Anticommuting sets for an Ising model with transverse fields on some sites on the complete bipartite graph of 2 + 3 sites

Each site has a spin ½ with Pauli matrices X, Y, Z, and a string is a product of these. Enclose the lowest eigenvalue E₀ of
  (a) H = −2Z₁Z₃ − 2Z₁Z₄ − 2Z₁Z₅ − 2Z₂Z₃ − 2Z₂Z₄ − 2Z₂Z₅ − X₂ − X₃ − X₅
  (b) H = −Z₁Z₃ − Z₁Z₄ − Z₁Z₅ − Z₂Z₃ − Z₂Z₄ − Z₂Z₅ − 4X₂ − X₃
  (c) H = −Z₁Z₃ − Z₁Z₄ − Z₁Z₅ − Z₂Z₃ − Z₂Z₄ − Z₂Z₅ − 2X₂ − X₃ − 4X₄

Bounds are rounded outwards (lower ones down, upper ones up). Percentages come from the rounded numbers as printed.

(a) Giving each term its own lowest eigenvalue, E₀ ≥ −15. These terms anticommute:
  Z₁Z₃ with X₃
  Z₁Z₅ with X₅
  Z₂Z₃ with X₂, X₃
  Z₂Z₄ with X₂
  Z₂Z₅ with X₂, X₅
A sum Σ aP of mutually anticommuting strings squares to Σ a², so it is at least −√(Σ a²). Splitting the terms into such groups,
  −X₂ − 2Z₂Z₃ ≥ −√(1 + 4) = −√5
  −X₃ − 2Z₁Z₃ ≥ −√(1 + 4) = −√5
  −X₅ − 2Z₁Z₅ ≥ −√(1 + 4) = −√5
  −2Z₁Z₄ − 2Z₂Z₄ − 2Z₂Z₅ ≥ −6 (term by term)
and E₀ ≥ −6 − 3√5 ≥ −12.7083.

Putting a = ⟨P⟩ gives Σ⟨P⟩² ≤ 1 on any such set. These inequalities can be added with weights, even where the sets overlap. The weighted sets
  3 × {Z₁Z₃, X₃}
  1 × {Z₂Z₃, X₂}
  2 × {Z₂Z₃, X₃}
  3 × {Z₁Z₄}
  3 × {Z₂Z₄, X₂}
  3 × {Z₁Z₅, X₅}
  1 × {Z₂Z₅, X₂}
  2 × {Z₂Z₅, X₅}
add up to 3⟨Z₁Z₃⟩² + 3⟨Z₁Z₄⟩² + 3⟨Z₁Z₅⟩² + 3⟨Z₂Z₃⟩² + 3⟨Z₂Z₄⟩² + 3⟨Z₂Z₅⟩² + 5⟨X₂⟩² + 5⟨X₃⟩² + 5⟨X₅⟩² ≤ 18. By Cauchy–Schwarz, with each squared coupling divided by its coefficient in that sum,
  ⟨H⟩² ≤ 18·(4/3 + 4/3 + 4/3 + 4/3 + 4/3 + 4/3 + 1/5 + 1/5 + 1/5) = 774/5,
so E₀ ≥ −12.4419.

For an upper bound, take these blocks side by side (unnormalized, with Z = 1 on ↑):
  |↓↑⟩ + 7|↓↓⟩ on sites 1 and 3, with ⟨Z₁⟩ = −1, ⟨X₃⟩ = 7/25, ⟨Z₃⟩ = −24/25, ⟨Z₁Z₃⟩ = 24/25
  |↑↓↓⟩ + |↓↓↑⟩ + 7|↓↓↓⟩ on sites 2, 4 and 5, with ⟨X₂⟩ = ⟨X₅⟩ = 14/51, ⟨Z₂⟩ = ⟨Z₅⟩ = −49/51, ⟨Z₄⟩ = −1, ⟨Z₂Z₄⟩ = 49/51, ⟨Z₂Z₅⟩ = 47/51
A term's mean is the product of its parts' means in the blocks. This gives ⟨H⟩ = −2·(24/25) − 2·(−1)·(−1) − 2·(−1)·(−49/51) − 2·(−49/51)·(−24/25) − 2·(49/51) − 2·(47/51) − 14/51 − 7/25 − 14/51 = −12.28.

Hence −12.4419 ≤ E₀ ≤ −12.28, a gap of 1.3% of the trial energy's depth below the spectrum's mean (at 0). Numerically (uncertified) E₀ ≈ −12.3317, so the lower bound has 68% of the slack.

(b) Term by term, E₀ ≥ −11. These terms anticommute:
  Z₁Z₃ with X₃
  Z₂Z₃ with X₂, X₃
  Z₂Z₄ with X₂
  Z₂Z₅ with X₂
Grouping the terms,
  −4X₂ − Z₂Z₃ ≥ −√(16 + 1) = −√17
  −X₃ − Z₁Z₃ ≥ −√(1 + 1) = −√2
  −Z₁Z₄ − Z₂Z₄ − Z₁Z₅ − Z₂Z₅ ≥ −4 (term by term)
and E₀ ≥ −4 − √2 − √17 ≥ −9.5374.

The weighted sets
  4 × {Z₁Z₃, X₃}
  5 × {Z₂Z₃, X₂}
  3 × {Z₁Z₄}
  5 × {Z₂Z₄, X₂}
  3 × {Z₁Z₅}
  5 × {Z₂Z₅, X₂}
add up to 4⟨Z₁Z₃⟩² + 3⟨Z₁Z₄⟩² + 3⟨Z₁Z₅⟩² + 5⟨Z₂Z₃⟩² + 5⟨Z₂Z₄⟩² + 5⟨Z₂Z₅⟩² + 15⟨X₂⟩² + 4⟨X₃⟩² ≤ 25. By Cauchy–Schwarz,
  ⟨H⟩² ≤ 25·(1/4 + 1/3 + 1/3 + 1/5 + 1/5 + 1/5 + 16/15 + 1/4) = 425/6,
so E₀ ≥ −8.4163.

For an upper bound, take these blocks side by side:
  |↓↑⟩ + 3|↓↓⟩ on sites 1 and 3, with ⟨Z₁⟩ = −1, ⟨X₃⟩ = 3/5, ⟨Z₃⟩ = −4/5, ⟨Z₁Z₃⟩ = 4/5
  |↑↓↓⟩ + 2|↓↓↓⟩ on sites 2, 4 and 5, with ⟨X₂⟩ = 4/5, ⟨Z₂⟩ = −3/5, ⟨Z₄⟩ = ⟨Z₅⟩ = −1, ⟨Z₂Z₄⟩ = ⟨Z₂Z₅⟩ = 3/5
This gives ⟨H⟩ = −4/5 − (−1)·(−1) − (−1)·(−1) − (−3/5)·(−4/5) − 3/5 − 3/5 − 4·(4/5) − 3/5 = −8.28.

Hence −8.4163 ≤ E₀ ≤ −8.28, a gap of 1.6% of the trial energy's depth below the spectrum's mean (at 0). Numerically E₀ ≈ −8.3055, so the lower bound has 81% of the slack.

(c) Term by term, E₀ ≥ −13. These terms anticommute:
  Z₁Z₃ with X₃
  Z₁Z₄ with X₄
  Z₂Z₃ with X₂, X₃
  Z₂Z₄ with X₂, X₄
  Z₂Z₅ with X₂
Grouping the terms,
  −2X₂ − Z₂Z₃ ≥ −√(4 + 1) = −√5
  −X₃ − Z₁Z₃ ≥ −√(1 + 1) = −√2
  −4X₄ − Z₁Z₄ ≥ −√(16 + 1) = −√17
  −Z₂Z₄ − Z₁Z₅ − Z₂Z₅ ≥ −3 (term by term)
and E₀ ≥ −3 − √2 − √5 − √17 ≥ −10.7734.

The weighted sets
  3 × {Z₁Z₃, X₃}
  3 × {Z₂Z₃, X₂}
  5 × {Z₁Z₄, X₄}
  5 × {Z₂Z₄, X₄}
  2 × {Z₁Z₅}
  3 × {Z₂Z₅, X₂}
add up to 3⟨Z₁Z₃⟩² + 5⟨Z₁Z₄⟩² + 2⟨Z₁Z₅⟩² + 3⟨Z₂Z₃⟩² + 5⟨Z₂Z₄⟩² + 3⟨Z₂Z₅⟩² + 6⟨X₂⟩² + 3⟨X₃⟩² + 10⟨X₄⟩² ≤ 21. By Cauchy–Schwarz,
  ⟨H⟩² ≤ 21·(1/3 + 1/5 + 1/2 + 1/3 + 1/5 + 1/3 + 4/6 + 1/3 + 16/10) = 189/2,
so E₀ ≥ −3√42/2 ≥ −9.7212.

For an upper bound, take these blocks side by side:
  |↓↑⟩ + 4|↓↓⟩ on sites 1 and 3, with ⟨Z₁⟩ = −1, ⟨X₃⟩ = 8/17, ⟨Z₃⟩ = −15/17, ⟨Z₁Z₃⟩ = 15/17
  |↑↑↓⟩ + |↑↓↓⟩ + 2|↓↑↓⟩ + 3|↓↓↓⟩ on sites 2, 4 and 5, with ⟨X₂⟩ = 2/3, ⟨Z₂⟩ = −11/15, ⟨X₄⟩ = 14/15, ⟨Z₄⟩ = −1/3, ⟨Z₅⟩ = −1, ⟨Z₂Z₄⟩ = 1/3, ⟨Z₂Z₅⟩ = 11/15
This gives ⟨H⟩ = −15/17 − (−1)·(−1/3) − (−1)·(−1) − (−11/15)·(−15/17) − 1/3 − 11/15 − 2·(2/3) − 8/17 − 4·(14/15) = −142/15 ≤ −9.4666.

Hence −9.7212 ≤ E₀ ≤ −9.4666, a gap of 2.7% of the trial energy's depth below the spectrum's mean (at 0). Numerically E₀ ≈ −9.4993, so the lower bound has 87% of the slack.